15 spin-polarized electrons on Haldane's sphere at 2l = 23 with V₁ and V₃ repulsion

N = 15 spin-polarized electrons share the 24 orbitals of one Landau level on a sphere, a finite shell with l = 23/2. That is one flux quantum above the value 2l = (5/3) N − 3 of the Read–Rezayi ν = 3/5 state. With n_m the number of pairs of angular momentum 2l − m (m odd), and Haldane's pseudopotentials V_m as coefficients,
H = n₁ + 0.5 n₃.
Bound the ground-state energy E.

Bounds are rounded outwards (lower ones down, upper ones up), and the certificate's constant down. Gaps come from the printed numbers, and the shares of the excess are rounded to sum to 100%.

The 12 numbers n_m ≥ 0 sum to 105. Spread evenly over the pair states they give 24.92, the mean energy of all 1,307,504 states. The occupations 011111110000001111111100 of the L_z orbitals give E ≤ 21.92. An unrestricted determinant (0.2 s) gives E ≤ 21.71. The best vector in 30,441 occupation states (5 s) gives E ≤ 20.87. Gaps to the best upper bound are given as shares of the 4.05 gained below that mean.

Minimizing ⟨H⟩ over mean n_m, under conditions that every state obeys, bounds E from below. The rank-k density multipole has the square G_k = 15 + 2 Σ R_k(m) n_m ≥ 0, where the 6j symbol in R_k(m) = 24(−1)^m{23/2 23/2 23−m; 23/2 23/2 k} makes it a polynomial in x = (23 − m)(24 − m)/287.5 − 1: R₁ = x, R₂ = (1725 x² + 6 x − 575)/1144. The nine holes form h_m = n_m − (1/4) w_m ≥ 0 pairs in a channel of w_m states, so n₁ ≥ 45/4, n₃ ≥ 41/4, n₅ ≥ 37/4 and so on.
The G_k with k ≤ 1 leave the bound at the trivial 0.
With G₁ and G₂ alone, the minimum 4.05 has n₁ ≈ 4.05, n₅ ≈ 75.97 and n₂₃ ≈ 24.98, where R₂ ≈ 0.372, −0.447, 1.000 and G₁ = G₂ = 0. Dually, with rounded multipliers, every V_m ≥ 0.1431 + 0.8038 R₁ + 0.6606 R₂, and Σ R_k n_m ≥ −7.5, so E ≥ 105·0.1431 − 7.5·1.4644 ≥ 4.04.
With G₁, …, G₃ alone, the minimum 14.47 has n₁ ≈ 14.48, n₅ ≈ 50.53, n₁₃ ≈ 14.37 and n₁₅ ≈ 25.62, where R₃ ≈ −0.026, −0.279, 0.345, 0.079 and G₁ = G₂ = G₃ = 0. Dually, again with rounded multipliers, every V_m ≥ 0.2559 + 0.6718 R₁ + 0.6505 R₂ + 0.3308 R₃, so E ≥ 105·0.2559 − 7.5·1.6531 ≥ 14.47.
With G₁, …, G₄ alone, the minimum 14.53 has n₁ ≈ 14.54, n₅ ≈ 50.27, n₁₃ ≈ 16.74, n₁₅ ≈ 22.79 and n₂₃ ≈ 0.663, where R₄ ≈ −0.320, 0.234, −0.422, −0.362, 1.000 and G₁ = G₂ = G₃ = G₄ = 0.
With G₁, …, G₆ alone, the minimum 14.68 has n₁ ≈ 14.69, n₅ ≈ 49.67, n₁₃ ≈ 22.22, n₁₅ ≈ 16.23 and n₂₃ ≈ 2.20, where R₆ ≈ −0.451, −0.046, 0.158, −0.266, 1.000 and G₁ = G₂ = G₃ = G₆ = 0.
Each row gives the bound, and the multipole that its minimum violates most, both from unrounded n_m.
conditions | E ≥ | gap | worst multipole | time
G_k, k ≤ 1 | 0.00 | 515% | G₂ = −88 | <1 ms
G_k, k ≤ 2 | 4.05 | 415% | G₇ = −85 | <1 ms
G_k, k ≤ 3 | 14.47 | 158% | G₇ = −37 | <1 ms
G_k, k ≤ 4 | 14.53 | 157% | G₇ = −39 | 1 ms
G_k, k ≤ 5 | 14.53 | 157% | G₇ = −39 | 1 ms
G_k, k ≤ 6 | 14.68 | 153% | G₇ = −46 | 1 ms
G_k, k ≤ 8 | 17.87 | 74% | G₁₃ = −25 | 2 ms
G_k, k ≤ 10 | 17.88 | 74% | G₁₃ = −7.4 | 3 ms
G_k, k ≤ 12 | 17.95 | 72% | G₁₃ = −24 | 4 ms
G_k, k ≤ 16 | 18.40 | 61% | G₁₇ = −1.4 | 5 ms
G_k, k ≤ 20 | 18.44 | 60% | all ≥ 0 | 8 ms
all G_k, holes | 18.70 | 54% | all ≥ 0 | 10 ms

A rounded certificate for the full linear program subtracts
0.3391 G₁ + 0.2907 G₂ + 0.1308 G₃ + 0.0244 G₇ + 0.008 G₁₂ + 0.0386 G₁₃ + 0.0839 G₁₄ + 0.1253 h₃ + 0.0282 h₁₁ + 0.1237 h₂₁ + 0.0072 h₂₃
from H, leaving the constant −12.11550 and pair energies ≥ 0.29340. So E ≥ 105·0.29340 − 12.11550 ≥ 18.69. The best trial state's excess of 2.18 over that sits, by unrounded values, in h₃ (27%), G₃ (21%), G₂ (16%), G₁₄ (13%), G₇ (6%) and G₁₃ (6%), with the other 11% in smaller terms. The unrounded certificate, which isn't printed, proves the stronger 18.70.

For cubic O, O†O + OO† has no three-body part, so it constrains the n_m too. Its positivity for O = a†a†a† (T1: 30 blocks up to 4×4, 70 ms) gives 18.85 (gap 50%). Adding O = a†a†a (T2: 34 blocks up to 12×12, 0.2 s) gives 20.21 (gap 16%). In all, 20.21 ≤ E ≤ 20.87, with the lower bound from the run with T2, whose own certificate isn't printed.

The mean n_m for m ≤ 19 at each optimum, and the structure factor from all the unrounded n_m (uncertified):
m | x | spread evenly | linear program | + T1, T2 | best trial
1 | 0.76 | 17.12 | 13.58 | 13.87 | 13.44
3 | 0.46 | 15.60 | 10.25 | 12.68 | 14.85
5 | 0.19 | 14.08 | 26.52 | 20.28 | 18.56
7 | −0.05 | 12.55 | 10.58 | 13.08 | 12.52
9 | −0.27 | 11.03 | 10.41 | 10.79 | 10.14
11 | −0.46 | 9.51 | 6.25 | 8.78 | 9.06
13 | −0.62 | 7.99 | 6.72 | 7.05 | 8.14
15 | −0.75 | 6.47 | 9.79 | 6.41 | 7.20
17 | −0.85 | 4.95 | 4.80 | 5.53 | 5.55
19 | −0.93 | 3.42 | 4.59 | 3.88 | 3.48
G_k/15 for k = 1, …, 12, linear program: 0, 0, 0, 0.98, 1.39, 0.003, 0, 0.28, 0.79, 1.23, 0.94, 0.
+ T1, T2: 0.002, 0.06, 0.15, 0.98, 0.78, 0.34, 0.25, 0.38, 0.69, 0.79, 0.57, 0.35.
Best trial: 0.01, 0.08, 0.23, 0.64, 0.94, 0.45, 0.37, 0.45, 0.60, 0.63, 0.47, 0.33.

With the same H and other fluxes:
2l | E ≥ | E ≤
21 | 23.06 | 23.70
22 | 21.58 | 22.22
23 | 20.21 | 20.87
24 | 18.93 | 19.64
The cusp E(22) + E(24) − 2E(23) lies between −1.23 and 1.44, which leaves its sign open.